Bounds on the magnetization curve of the spin-1 Heisenberg antiferromagnet on the bilayer kagome lattice, J = (1, 1/3)

Spins 1 sit on the infinite bilayer kagome lattice. Its 2D cell has six sites (A1 to A6), and A2(0,1) is A2 shifted by (0,1) cells. Each cell's 15 bonds form two symmetry classes:
class 1, J₁ = 1: A1–A2, A1–A2(0,1), A1–A3, A1–A3(−1,1), A2–A3, A2–A3(−1,0), A4–A5, A4–A5(−1,1), A4–A6, A4–A6(0,1), A5–A6, A5–A6(1,0) (in a layer, making separate nets)
class 2, J₂ = 1/3: A1–A4, A2–A6, A3–A5 (rungs, making dimers)
H = Σ J Sᵢ·Sⱼ − h Σ Sᶻᵢ counts each bond once, with ħ = 1. Bound the ground-state energy per site e at every h ≥ 0, and the field h* at which all spins become polarized.

Decimal bounds and ranges are rounded outwards (lower ends down, upper ends up). Gaps and the trial energy's size come from the rounded bounds.

Let c₁, c₂ be the mean of ⟨S·S⟩ over each class, and m that of ⟨Sᶻ⟩. Then e = 2c₁ + (1/6)c₂ − hm. A piece with total spin T has Tᶻ ≤ T, so any rising line under its levels, plotted against T, is an operator inequality in Tᶻ. Averaged over the piece's symmetry copies, it holds for these means in any state. S₁, S₂, … are a piece's spins as listed, and a sum of spins shares its letter with its quantum number.

The bond A1–A2 has levels −2, −1, 1 at T = 0, 1, 2, so c₁ ≥ max[−2, 2m − 2, 4m − 3].
The bond A1–A4 likewise gives c₂ ≥ max[−2, 2m − 2, 4m − 3].
(a) On the triangle {A1, A2, A3}, T = S₁+S₂+S₃ gives S₁·S₂ + S₁·S₃ + S₂·S₃ = (1/2)T(T+1) − 3. Its lowest level for each T is −3, −2, 0, 3 at T = 0, 1, 2, 3, and Tᶻ averages to 3m. So
  3c₁ ≥ max[−3, 3m − 3, 6m − 4, 9m − 6].
(b) On the bow tie {A1, A2, A3, A2(0,1), A3(−1,1)}, K = S₂+S₃, L = S₄+S₅, M = K+L and T = S₁+M give 2S₁·M + S₄·S₅ + S₂·S₃ = T(T+1) − M(M+1) + (1/2)L(L+1) + (1/2)K(K+1) − 6. Its lowest level for each T is −7, −8, −8, −8, 0, 10 at T = 0, 1, 2, 3, 4, 5, and Tᶻ averages to 5m. So
  10c₁ ≥ max[−8, 40m − 32, 50m − 40].

Minimizing e under these, with c₁ ≤ 1, c₂ ≤ 1 and |m| ≤ 1, gives a broken line:
h | optimal c₁, c₂ | optimal m | e ≥
0 to 1/3 | −4/5, −2 | 0 | −29/15
1/3 to 7/3 | −4/5, −8/5 | 1/5 | −28/15 − (1/5)h
7/3 to 13/3 | −2/3, −4/3 | 1/3 | −14/9 − (1/3)h
13/3 to 14/3 | −1/3, −1 | 1/2 | −5/6 − (1/2)h
14/3 to 20/3 | 0, −1/3 | 2/3 | −1/18 − (2/3)h
above 20/3 | 1, 1 | 1 | 13/6 − h
As e is concave in h, and its slope is at least −1, only the corners need proof, each by a positive combination of the inequalities. For example:
  h = 0: e = (1/6)c₂ + 2c₁ ≥ −1/3 − 8/5 = −29/15
  h = 13/3: e = (1/6)(c₂ − 2m) + 2(c₁ − 2m) ≥ −1/3 − 8/3 = −3
  h = 20/3: e = (1/6)(c₂ − 4m) + 2(c₁ − 3m) ≥ −1/2 − 4 = −9/2

Trial states give upper bounds. In the cone state the spins have azimuth 0° at A1, 120° at A2, 240° at A3, 180° at A4, 60° at A5, 300° at A6 in every cell, and one polar angle θ. So e ≤ −(7/6) sin²θ + (13/6) cos²θ − h cos θ, which is least at cos θ = (3/20)h, up to 1.
State 1 has all spins up: c₁ = 1, c₂ = 1 and m = 1, so e ≤ 13/6 − h.

The pieces are added one at a time below. Gaps are relative to 1.166, the size of the trial energy at h = 0. The last column is what the inequalities allow once e is at most the trial energy, before that is rounded.
h | e ≥ from bonds | with (a) | with (b) | e ≤ | gap | m over its saturated value
0 | −4.334 | −2.334 | −1.934 | −1.166 (cone) | 66% | ≤ 0.43
1 | −4.334 | −2.334 | −2.067 | −1.241 (cone) | 71% | ≤ 0.53
2 | −4.334 | −2.334 | −2.267 | −1.466 (cone) | 69% | ≤ 0.64
3 | −4.334 | −2.556 | −2.556 | −1.841 (cone) | 61% | ≤ 0.73
4 | −4.334 | −2.889 | −2.889 | −2.366 (cone) | 45% | 0.11 to 0.80
5 | −4.667 | −3.389 | −3.389 | −3.041 (cone) | 30% | 0.26 to 0.88
6 | −5.167 | −4.056 | −4.056 | −3.866 (cone) | 16% | 0.52 to 0.95

Above h = 20/3 the lower bound equals the polarized state's energy, so h* ≤ 20/3 < 6.667. The cone is lower than that state up to h = 20/3. So h* = 20/3 exactly.